The Hartree–Fock weight in the nitronium ion, from energy moments

The nitronium ion, NO₂⁺, is linear, in the order O–N–O along z. It has O–N = 1.12 Å. Ĥ is the Coulomb Hamiltonian of 12 electrons (10 more are frozen) in 10 orbitals: 4σg² 1πu⁴ 3σu² 1πg⁴ of Hartree–Fock (RHF) in cc-pVDZ, and the 4 virtual combinations closest to the STO-3G space. Its rounded integrals define a finite-basis problem, not the continuum one. Energies are in mEh, with totals counted from E(RHF) = −203.699 Eh. The Fock levels are 4σg −1273 (88% on O), 1πu −1198 (51% on N), 3σu −1180 (90% on O), 1πg −925 (100% on O), 2πu −211 (51% on O), 5σg 78 (54% on O) and 4σu 822 (53% on O). Percentages are uncertified weights of orbitals on sets of like atoms and, below, of vectors in excitations i → a of the RHF determinant (only the largest are listed).

ψ is the lowest of 1844 ¹Ag states (in D₂h), with energy E₀. Bound w = |⟨Φ|ψ⟩|², for the RHF determinant Φ, from its Lanczos coefficients a_k (diagonal) and b_k, which encode its energy moments, and a sharp floor under the second level. Bounds are rounded outwards. Widths are taken from the printed bounds; other table entries, intermediate steps and diagnostics use unrounded values.

As exceptions, (V/D)², the share of the variance and the share of the slack come from the printed numbers.

The second ¹Ag level (71% 1πu → 2πu), rounded down, is β = 302. A verified Cholesky factorization of Ĥ − β plus a rank-one term proves that only ψ lies below it (this step needs the whole matrix, and is not timed below). So w is Φ's whole weight below 302. These are the heaviest excitations in ψ, each with the norm V and mean energy D of its part of ĤΦ, and the first-order weight (V/D)² (all uncertified):
excitation | coupling V | energy D | (V/D)² | weight in ψ
1πg² → 2πu² | 330 | 1341 | 0.061 | 0.054
1πu² → 2πu² | 278 | 1572 | 0.031 | 0.019
3σu 1πg → 2πu 5σg | 218 | 1691 | 0.017 | 0.011
1πu 1πg² → 2πu³ | 0 | – | 0 | 0.0053
4σg 1πu → 2πu 5σg | 168 | 1857 | 0.0082 | 0.0051

Their V² make up 75% of the variance, b₁² = 592.82². With a₁ = 0, Cantelli's inequality gives w ≥ 302²/(302² + 592.82²) ≈ 0.206. Next, a₂ = 2152.98, so the Ritz values are 1076.49 ∓ √(1076.49² + 592.82²) = −152.44 and 2305.42. As E₀ is below the first, averaging (Ĥ − 2305.42)² in Φ gives w ≤ (592.82² + 2305.42²)/2457.86² ≈ 0.938 (Gauss). For the other side, the pivots of the Lanczos matrix minus β start from d₁ = −302, with d₂ = 2152.98 − 302 + 592.82²/302 = 3014.7. Closing the chain with a* = β + b₂²/d₂ = 302 + 1201.52²/3014.7 = 780.9 makes β an eigenvalue, with the levels −309, 302 and 2940.8 (Gauss–Radau) and the lowest eigenvector (1, −0.5212, 0.5746). No spectrum with these moments has less weight below β (Chebyshev–Markov–Stieltjes), so w ≥ 1/(1 + 0.5212² + 0.5746²) ≈ 0.624.

Repeating this for 10 steps (12 ms to find a_k and b_k), the lowest levels also enclose E₀ (Lehmann, Ritz). The last column uses the uncertified w = 0.8843:
k | a_k | b_k | d_k | a* | E₀ ≥ | E₀ ≤ | w ≥ | w ≤ | width/(1 − w)
1 | 0 | 593 | −302 | −862 | −1163.7 | 0 | 0.206 | 1 | 6.9
2 | 2153 | 1202 | 3015 | 781 | −309.0 | −152.4 | 0.624 | 0.938 | 2.7
3 | 3694 | 1869 | 2913 | 1502 | −219.0 | −179.3 | 0.795 | 0.909 | 0.99
4 | 4496 | 2248 | 2994 | 1989 | −199.9 | −186.9 | 0.850 | 0.896 | 0.40
5 | 5315 | 2671 | 3326 | 2447 | −194.4 | −189.5 | 0.869 | 0.890 | 0.18
6 | 6583 | 3259 | 4135 | 2871 | −192.4 | −190.4 | 0.8780 | 0.8872 | 0.080
7 | 6088 | 2644 | 3217 | 2474 | −191.59 | −190.85 | 0.8815 | 0.8856 | 0.035
8 | 6527 | 3280 | 4053 | 2956 | −191.31 | −190.99 | 0.8831 | 0.8850 | 0.016
9 | 5831 | 2426 | 2875 | 2350 | −191.20 | −191.07 | 0.88377 | 0.88456 | 0.0068
10 | 5822 | 2876 | 3472 | 2685 | −191.150 | −191.102 | 0.88405 | 0.88441 | 0.0031

At k = 3, 78% of the slack is in the lower bound, whose spectrum puts 0.15 at 302. The true second level has no weight, and the heaviest excited levels have 0.012 at 724 (45% 4σg → 5σg), 0.0093 at 842 (23% 1πg² → 2πu²) and 0.011 at 1244 (22% 3σu² → 5σg²), uncertified. Lowering β to 55 or −92 would leave w ≥ 0.592 or 0.177. Knowing E₀ = −191.12 would give Eckart's w ≥ 302/493.12 ≈ 0.612, and Gordon's w ≤ 1/(1 + (191.12/592.82)²) ≈ 0.906, and then [0.838, 0.892] at k = 2, [0.871, 0.887] at k = 3 and [0.8801, 0.8852] at k = 4.

Varying O–N, with new orbitals each time:
O–N | b₁ | a₂ | b₂ | β | w ≥ (Cantelli) | w at k = 2 | w later | heaviest excitation
1.00 Å | 543 | 2404 | 1200 | 541 | 0.498 | [0.811, 0.956] | [0.9230, 0.9261] at k = 6 | 4.1% 1πg² → 2πu²
1.12 Å | 593 | 2153 | 1202 | 302 | 0.206 | [0.624, 0.938] | [0.8815, 0.8856] at k = 7 | 5.4% 1πg² → 2πu²
1.30 Å | 661 | 1919 | 1241 | 34 | 0.002 | [0.226, 0.912] | [0.7970, 0.7997] at k = 10 | 6.8% 1πg² → 2πu²
1.50 Å | 648 | 1678 | 1237 | −154 | none | [0.007, 0.896] | [0.6265, 0.6292] at k = 13 | 7.5% 1πg² → 2πu²
1.80 Å | 397 | 1230 | 1100 | −329 | none | [0, 0.921] | [0.169, 0.182] at k = 20 | 15% 3σu 1πu → 2πu 4σu

So w falls at each step from 1.00 Å to 1.80 Å.